An electron in an orthorhombic nanocrystal with 16 facets

In nm, the crystal is cut out by x + y ≤ 3, x + z ≤ 5 and x + y + z ≤ 7, with their images under all sign changes. Bound the lowest eigenvalue λ of the continuum −∇² with hard walls, and the confinement energy 38.1λ/m meV for an effective mass of m = 0.25 electron masses.

Bounds are rounded outwards (lower ones down, upper ones up). Gaps, percentages and energies in meV come from the printed bounds.

facet | copies | corners | area | distance from (0, 0, 0) | copies×area/distance
x + y = 3 | 4 | (3, 0, −2), (1, 2, −4), (0, 3, −4), (0, 3, 4), (1, 2, 4), (3, 0, 2) | 20√2 | 3√2/2 | 160/3
x + z = 5 | 4 | (3, 0, 2), (1, 2, 4), (0, 2, 5), (0, −2, 5), (1, −2, 4) | 8√2 | 5√2/2 | 64/5
x + y + z = 7 | 8 | (1, 2, 4), (0, 3, 4), (0, 2, 5) | √3/2 | 7√3/3 | 12/7

The volume is 80 + 160/3 + 28/3 = 428/3, and a ball of that volume has a lower level (Faber–Krahn), so λ ≥ 0.9393. A trial state that is constant on scaled copies of the surface gives λ ≤ π²Σ(area/distance)/(3×volume) ≈ π²×67.848/(3×142.67), at most 1.565.

The section at height z or −z has the area S = 18 for 0 ≤ z ≤ 2, 10 + 8z − 2z² for 2 ≤ z ≤ 4 and 90 − 28z + 2z² for 4 ≤ z ≤ 5. By Faber–Krahn in the plane it costs at least V = (2.4048255…)²π/S, so the lowest level of −f″ + Vf is a lower bound. With each slab's least V, integrate −f″ + Vf = 1.12f downwards from f(5) = 0:

down to z | largest S | V ≥ | −f′/f
4.75 | 2.125 | 8.54 | 4.60
4.5 | 4.500 | 4.03 | 2.54
4.25 | 7.125 | 2.54 | 1.78
4 | 10.00 | 1.81 | 1.36
3.75 | 11.88 | 1.52 | 1.09
3.5 | 13.50 | 1.34 | 0.900
3.25 | 14.88 | 1.22 | 0.755
3 | 16.00 | 1.13 | 0.638
2.75 | 16.88 | 1.07 | 0.539
2.5 | 17.50 | 1.03 | 0.455
2.25 | 17.88 | 1.01 | 0.384
2 | 18.00 | 1.00 | 0.323
1.75 | 18.00 | 1.00 | 0.271
1.5 | 18.00 | 1.00 | 0.225
1.25 | 18.00 | 1.00 | 0.185
1 | 18.00 | 1.00 | 0.148
0.75 | 18.00 | 1.00 | 0.114
0.5 | 18.00 | 1.00 | 0.081
0.25 | 18.00 | 1.00 | 0.050
0 | 18.00 | 1.00 | 0.020

With no node and f still growing at the middle, λ ≥ 1.12. Among states even under x → −x, y → −y and z → −z, Liu's Crouzeix–Raviart bound (10244 faces) puts the first two levels above 1.17 and 2.16. Given the second, Lehmann–Goerisch turns each Ritz upper bound into a lower one, here with polynomials on 61 tetrahedra:

degree | functions | lower | upper | gap/upper | time
2 | 83 | 1.230 | 1.271 | 3.2% | 20 ms
3 | 277 | 1.25289 | 1.25350 | 0.049% | 40 ms
4 | 654 | 1.253199 | 1.253280 | 0.0065% | 0.1 s
6 | 2201 | 1.2532441 | 1.2532520 | 0.00063% | 0.4 s

With 1.2532441 ≤ λ ≤ 1.2532520, the energy is 190.994 to 190.996 meV, of which Faber–Krahn proves 75% and the slices 89%. The lowest level that is odd under x → −x lies in [2.9445, 2.9467], by the same method, so it is 257.74 to 258.09 meV higher. The lowest level that is odd under y → −y lies in [2.8803, 2.8817], by the same method, so it is 247.96 to 248.18 meV higher. The lowest level that is odd under z → −z lies in [1.71051, 1.71080], by the same method, so it is 69.686 to 69.732 meV higher.